Sturmian bounds for He₇H¹⁴⁺ as a heptagonal pyramid

Nuclei 1–7 (charge 2) are at height z = 0, 0.92 from the z axis, at azimuths 0°, 360/7°, …, 2160/7°; nucleus 8 (charge 1) is at (0,0,0.96). They are held fixed. An electron in ℝ³, at distances r₁, …, r₈ from them, has H = −½Δ − 2/r₁ − … − 2/r₇ − 1/r₈ in atomic units. We enclose its ground energy E.

Bounds are rounded outwards (lower ones down, upper ones up), and the ratios Mv/v up for E's lower bound and down for its upper one. Gaps and percentages of −E come from the printed bounds.

The point group C₇v makes the sites within {1–7} equivalent. The table gives the distances Rᵢⱼ, the potential of the other charges Zⱼ, and ⟨H⟩ (rounded up) in each nucleus's own 1s orbital. Distances, overlaps and matrices are shown rounded, but used unrounded.
site | to 1 | to 2 | to 3 | to 4 | to 5 | to 6 | to 7 | to 8 | Σ Zⱼ/Rᵢⱼ | 1s energy
1 | 0 | 0.798 | 1.44 | 1.79 | 1.79 | 1.44 | 0.798 | 1.33 | 10.8 | −12.1
8 | 1.33 | 1.33 | 1.33 | 1.33 | 1.33 | 1.33 | 1.33 | 0 | 10.5 | −9.31
Site 1 gives E ≤ −12.1, and merging all 15 units of charge gives E ≥ −112.5.

In the inner product of −½Δ + k²/2, k/rᵢ = Σₙ Pᵢₙ/n, where Pᵢₙ projects on the n² Sturmians of shell n about site i (hydrogen orbitals, all with exponent k). So H ≥ −k²/2 exactly when K = Σ ZᵢPᵢₙ/n is at most k (Birman–Schwinger). Past shell N, replacing 1/n by 1/(N+1) raises K and gives a lower bound on E, while replacing it by 0 gives an upper bound. As Σₙ Pᵢₙ = 1, either leaves a finite matrix.

For N = 1, K ≤ 7.5 + ½Σ ZᵢPᵢ₁, and that sum's nonzero eigenvalues are those of Mᵢⱼ = S(Rᵢⱼ)Zⱼ, with the overlap S(R) = (1+kR)e^(−kR). For a positive v, the top one lies between the least and greatest (Mv)ᵢ/vᵢ (Collatz–Wielandt). At k = 8.6, S(0.798) = 0.0082 and the rest are under 0.0005. With v = 1 the greatest ratio is 2.034. So K ≤ 7.5 + 2.034/2 ≤ 8.6, and E ≥ −36.98.
For the upper bound, K ≥ Σ ZᵢPᵢ₁. At k = 3.3, S(0.798) = 0.261, S(1.33) = 0.067, S(1.44) = 0.050 and S(1.79) = 0.019. With v = 1 on {1–7} alone the least ratio is 3.316. So K reaches 3.316 ≥ 3.3, and E ≤ −5.445.

More shells, with k tuned, give these bounds in interval arithmetic. Only functions invariant under C₇v are needed, as the ground state is positive.
N | functions | tail 15/(N+1) | lower | upper | gap/(−E) | time
1 | 2 | 15/2 | −36.3 | −5.5 | 213% | 10 ms
2 | 7 | 5 | −20.9 | −8.2 | 88% | 10 ms
3 | 16 | 15/4 | −16.3 | −11.0 | 37% | 10 ms
4 | 30 | 3 | −15.0 | −13.0 | 14% | 10 ms
6 | 77 | 15/7 | −14.55 | −14.26 | 2.0% | 20 ms
8 | 157 | 5/3 | −14.493 | −14.399 | 0.65% | 40 ms
12 | 457 | 15/13 | −14.470 | −14.442 | 0.19% | 0.2 s
16 | 1000 | 15/17 | −14.464 | −14.451 | 0.090% | 1.2 s
20 | 1862 | 5/7 | −14.4617 | −14.4554 | 0.044% | 4.9 s
From N = 12 to 20 the gap falls like N^−2.9. The upper bound passes site 1's −12.1 by N = 4. An uncertified Ritz calculation in 443 Gaussians gives −14.4592.

A cut only misprices the weight beyond it. Here, uncertified, are the N = 20 trial state's weights ⟨Pᵢₙ⟩ in percent, the Gaussians' ⟨1/rᵢ⟩ = −∂E/∂Zᵢ, and the same derivative of the N = 2 lower bound.
site | n=1 | 2 | 3 | 4 | 5 | 6 | n>6 | ⟨1/rᵢ⟩ | at N=2
1 | 9.4 | 17.3 | 23.4 | 22.4 | 15.2 | 7.3 | 5.0 | 1.14 | 2.57
8 | 1.7 | 9.6 | 27.9 | 36.8 | 17.5 | 2.7 | 3.8 | 0.917 | 1.96
So ⟨−½Δ⟩ ≈ −14.46 + 14×1.14 + 0.917 ≈ 2.4. Cutting only some sites from 12 shells to 2 drops the lower bound from −14.47 to −19.86 for {1–7} (37% of −E) and −14.70 for {8} (1.6%).

Changing the charge of {8}, at N = 12:
charge | E
0.25 | [−13.797, −13.768]
0.5 | [−14.019, −13.990]
0.75 | [−14.242, −14.214]
1 | [−14.470, −14.442]
1.25 | [−14.701, −14.673]
1.5 | [−14.937, −14.910]
E is concave in it, with slope −⟨1/r₈⟩. So the chords from 1 to 0.25 and 1.5 prove 0.86 ≤ ⟨1/r₈⟩ ≤ 0.990.